When does the well (1 + 5r)/(1 + r)⁶ first bind in the s wave? Pointwise and averaged bounds

Take H = −∇² − g v(r) (ħ = 1, mass ½) in the continuum in three dimensions, with v(r) = (1 + 5r)/(1 + r)⁶. Bound states with ℓ = 0 appear at g = g₁, g₂, …. Write the radial function at zero energy as f/r, and bound g₁ by iterating from f₀ = 1 − 1/(1 + r)². Compare the start 1 − 1/(1 + r)³, and the case of v multiplied by 1/(1 + r)².

Bounds are rounded outwards (lower ones down, upper ones up), and Temple's parameter ρ is rounded down. Errors and gaps come from the printed numbers.

Let h = Gf be the bounded solution of −h″ = v f with h(0) = 0. G has a positive kernel and eigenvalues 1/gⱼ, so g₁ lies between the extremes of f/Gf for any positive f (Collatz–Wielandt). Put fₙ₊₁ = Gfₙ and y = 1 + r.

v f₀ = 5/y⁵ − 4/y⁶ − 5/y⁷ + 4/y⁸
f₁ = 61/420 − 5/(12y³) + 1/(5y⁴) + 1/(6y⁵) − 2/(21y⁶)
f₀/f₁ has an interior minimum just above 6.69 at r ≈ 2.1, and has its maximum, from the slopes, 2/(79/420) = 840/79 ≈ 10.633 at r = 0.
v f₁ = 61/(84y⁵) − 61/(105y⁶) − 25/(12y⁸) + 8/(3y⁹) + 1/(30y¹⁰) − 8/(7y¹¹) + 8/(21y¹²)
f₂ = 2153/103950 − 61/(1008y³) + 61/(2100y⁴) + 25/(504y⁶) − 1/(21y⁷) − 1/(2160y⁸) + 4/(315y⁹) − 4/(1155y¹⁰)
f₁/f₂ has its minimum (61/420)/(2153/103950) = 30195/4306 ≈ 7.0123 at r = ∞, and has its maximum, from the slopes, (79/420)/(20891/831600) = 156420/20891 ≈ 7.4874 at r = 0.
v f₂ = 2153/(20790y⁵) − 4306/(51975y⁶) − 305/(1008y⁸) + 122/(315y⁹) − 61/(525y¹⁰) + 125/(504y¹¹) − 55/(126y¹²) + 569/(3024y¹³) + 247/(3780y¹⁴) − 236/(3465y¹⁵) + 16/(1155y¹⁶)
f₃ = 1200847/412776000 − 2153/(249480y³) + 2153/(519750y⁴) + 305/(42336y⁶) − 61/(8820y⁷) + 61/(37800y⁸) − 25/(9072y⁹) + 1/(252y¹⁰) − 569/(399168y¹¹) − 19/(45360y¹²) + 118/(315315y¹³) − 8/(121275y¹⁴)
f₂/f₃ has its minimum (2153/103950)/(1200847/412776000) = 94043040/13209317 ≈ 7.1194 at r = ∞, and has its maximum, from the slopes, (20891/831600)/(1216001/349272000) = 8774220/1216001 ≈ 7.2156 at r = 0. Then f₄ is found in the same way, but not written out.

G is symmetric, so aᵢ₊ⱼ = ∫₀^∞ v fᵢ fⱼ dr depends only on i + j, and each aₖ/aₖ₊₁ is a Rayleigh quotient above g₁.
a₀ = 5/4 − 4/5 − 5/3 + 8/7 + 5/8 − 4/9 = 269/2520 ≈ 0.1067460
a₁ = 1120111/75675600 ≈ 0.01480148, a₀/a₁ = 8078070/1120111 ≈ 7.211848
a₂ ≈ 0.0020646990, a₁/a₂ ≈ 7.168833
a₃ ≈ 0.00028833897, a₂/a₃ ≈ 7.160666
a₄ ≈ 0.000040276603, a₃/a₄ ≈ 7.158969

Temple's inequality needs a number ρ ≤ g₂. Here Tr G = ∫ r v dr = 13/60 ≈ 0.21667, so g₁ ≤ a₁/a₂ ≤ 7.169 gives g₂ ≥ 1/(13/60 − 1/7.169) ≥ 12.9. With ρ = 12.9, g₁ ≥ (ρaₖ₊₁ − aₖ)/(ρaₖ₊₂ − aₖ₊₁) if the numerator is positive, and k = 0 gives about 0.0841931/0.0118331. The row for fₙ gives the extremes of fₙ₋₁/fₙ, and then Temple's lower and Rayleigh's upper bound from the unrounded moments up to a₂ₙ, each pair with its relative gap.

iterate | least ratio | greatest | gap/g₁ | Temple | Rayleigh | gap/g₁
f₁ | 6.69 | 10.64 | 55% | 7.115 | 7.169 | 0.75%
f₂ | 7.01 | 7.49 | 6.7% | 7.1568 | 7.15897 | 0.030%
f₃ | 7.119 | 7.216 | 1.4% | 7.158423 | 7.158524 | 0.0014%
f₄ | 7.1491 | 7.171 | 0.31% | 7.1584967 | 7.1585017 | 0.000070%

A validated node count gives 7.15850050 < g₁ < 7.15850051, and g₂ ≈ 32.25. Measured from the middle of that interval, the last step divided the least ratio's error by 4.2 and Rayleigh's by 20. Knowing g₂ ≥ 32.2 would raise Temple's bound at f₂ to 7.158484, and cut its error from 0.024% to 0.00023%.

Starting instead from f₀ = 1 − 1/(1 + r)³:
v f₀ = 5/y⁵ − 4/y⁶ − 5/y⁸ + 4/y⁹
f₁ = 71/420 − 5/(12y³) + 1/(5y⁴) + 5/(42y⁶) − 1/(14y⁷)
f₀/f₁ has its minimum 1/(71/420) = 420/71 ≈ 5.9155 at r = ∞, and has its maximum, from the slopes, 3/(33/140) = 140/11 ≈ 12.727 at r = 0. Indeed f₀ − (420/71)f₁ = 2z³(1 − z)(52 + 10z + 10z² − 15z³)/71 ≥ 0, with z = 1/y.
v f₁ = 71/(84y⁵) − 71/(105y⁶) − 25/(12y⁸) + 8/(3y⁹) − 4/(5y¹⁰) + 25/(42y¹¹) − 5/(6y¹²) + 2/(7y¹³)
f₂ = 20569/831600 − 71/(1008y³) + 71/(2100y⁴) + 25/(504y⁶) − 1/(21y⁷) + 1/(90y⁸) − 5/(756y⁹) + 1/(132y¹⁰) − 1/(462y¹¹)
f₁/f₂ has its minimum (71/420)/(20569/831600) = 140580/20569 ≈ 6.8346 at r = ∞, and has its maximum, from the slopes, (33/140)/(8447/277200) = 65340/8447 ≈ 7.7353 at r = 0.
a₀ = 5/4 − 4/5 − 10/7 + 1 + 1/2 − 4/11 = 243/1540 ≈ 0.1577922
a₁ = 542657/25225200 ≈ 0.02151250, a₀/a₁ = 3980340/542657 ≈ 7.334910
a₂ ≈ 0.002990042, a₁/a₂ ≈ 7.194713
So a₁/a₂ gives g₁ ≤ 7.195, an error of 0.51% instead of 0.15%, and f₁/f₂ lies between 6.83 and 7.74, a gap of 13% instead of 6.7%.

For v multiplied by 1/(1 + r)², from f₀ = 1 − 1/(1 + r)²:
v f₀ = 5/y⁷ − 4/y⁸ − 5/y⁹ + 4/y¹⁰
f₁ = 19/504 − 1/(6y⁵) + 2/(21y⁶) + 5/(56y⁷) − 1/(18y⁸)
f₀/f₁ has an interior minimum just above 20.35 at r ≈ 0.39, and has its maximum 1/(19/504) = 504/19 ≈ 26.526 at r = ∞.
v f₁ = 95/(504y⁷) − 19/(126y⁸) − 5/(6y¹²) + 8/(7y¹³) + 11/(168y¹⁴) − 40/(63y¹⁵) + 2/(9y¹⁶)
f₂ = 53407/30270240 − 19/(3024y⁵) + 19/(5292y⁶) + 1/(132y¹⁰) − 2/(231y¹¹) − 11/(26208y¹²) + 20/(5733y¹³) − 1/(945y¹⁴)
f₁/f₂ has an interior minimum just above 20.95 at r ≈ 0.32, and has its maximum (19/504)/(53407/30270240) = 1141140/53407 ≈ 21.367 at r = ∞.
a₀ = 5/6 − 4/7 − 5/4 + 8/9 + 1/2 − 4/11 = 103/2772 ≈ 0.03715729
a₁ ≈ 0.0017627023, a₀/a₁ = 114725520/5442457 ≈ 21.07973
a₂ ≈ 0.000083761077, a₁/a₂ ≈ 21.04441
a₃ ≈ 3.9808981×10⁻⁶, a₂/a₃ ≈ 21.04075
a₄ ≈ 1.8920366×10⁻⁷, a₃/a₄ ≈ 21.04028
Tr G = 1/14 ≈ 0.071429 and g₁ ≤ a₁/a₂ ≤ 21.05 allow ρ = 41.8. Temple's quotient at f₂ is about 0.00008264046/(3.927815×10⁻⁶), so the moments give 21.03980 ≤ g₁ ≤ 21.040281, while f₁/f₂ lies between 20.950 and 21.37. These gaps are 0.0023% and 2.0% of the node count's g₁ ≈ 21.04.